A particle in a convex pentagon

The vertices are A(0, 0), B(3, 0), C(5, 1), D(4, 2) and E(0, 2). Bound the lowest eigenvalue λ of the continuum −∇² with hard walls.

Bounds are rounded outwards (lower ones down, upper ones up), and mean energies are rounded up. Gaps and errors come from the printed bounds.

Each side has a linear function d that vanishes on it, and a point's distance from it is d/|∇d|.

side | function | length | value at (2, 1) | length/distance
AB | d₁ = y | 3 | 1 | 3
BC | d₂ = 2y + 3 − x | √5 | 3 | 5/3
CD | d₃ = 6 − x − y | √2 | 3 | 2/3
DE | d₄ = 2 − y | 4 | 1 | 4
EA | d₅ = x | 2 | 2 | 1

The area is S = 8.5, the perimeter P = 12.6503, and the last column adds up to Q = 10.333. As d₁ + d₄ = 2, the inradius is R ≤ 2/(1 + 1) ≤ 1.000. With j = 2.4048255… the first zero of J₀, the classical inequalities for convex regions give:

name | inequality | bound
Hersch | λ ≥ (π/2R)² | 2.467
Makai | λ ≥ (πP/4S)² | 1.366
Faber–Krahn | λ ≥ πj²/S | 2.137
Pólya–Szegő | λ ≤ j²Q/2S | 3.516
Pólya | λ ≤ (πP/2S)² | 5.466

Next, |∇ψ|² = (∂yψ)² + (∂xψ)². The longest chords in these directions are 2×(0, 1) (between E and A) and 5×(1, 0) (between C and (0, 1)). On a chord t×v, the squared derivative along v costs at least π²/t², so λ ≥ π²(1/4 + 1/25) ≥ 2.862.

Barta's bound is the infimum of −∇²φ/φ for a positive φ. With φ = d₁^0.9 d₂^0.1 d₄ d₅^0.6 that ratio is

0.09/d₁² + 0.45/d₂² + 0.24/d₅² − 0.36/(d₁d₂) + 1.8/(d₁d₄) + 0.4/(d₂d₄) + 0.12/(d₂d₅).

Exact Bernstein coefficients on 10 triangles show it to be at least 2.02. At (2.2, 1), where d = (1, 2.8, 2.8, 1, 2.2), it is 2.031. This bound is below Hersch's.

Crouzeix–Raviart elements prove λ₂ ≥ 4.74, so Temple's bound is mean − variance/(4.74 − mean). The trial states are d₁d₂d₃d₄d₅ times a polynomial. The mean energy and variance below belong to the polynomial that is best for Temple, and Rayleigh's upper bound has its own.

degree | terms | mean | variance | Temple | Rayleigh | gap/Rayleigh | time
0 | 1 | 3.256 | 2.657 | 1.465 | 3.256 | 55% | 7 ms
1 | 3 | 3.225 | 1.8676 | 1.992 | 3.137 | 36% | 8 ms
2 | 6 | 3.339 | 1.327 | 2.391 | 3.116 | 23% | 10 ms
4 | 15 | 3.609 | 0.833 | 2.872 | 3.084 | 6.9% | 10 ms
6 | 28 | 3.634 | 0.739 | 2.965 | 3.078 | 3.7% | 20 ms
8 | 45 | 3.6466 | 0.7082 | 2.998 | 3.0752 | 2.5% | 40 ms

Lehmann–Goerisch with 491 quintic finite-element functions gives 3.073021 ≤ λ ≤ 3.073023. Measured from the latter, Temple's error at degree 8 is about 34 times Rayleigh's. At B, with 153.4°, ψ grows as r^1.17, but these polynomials as r².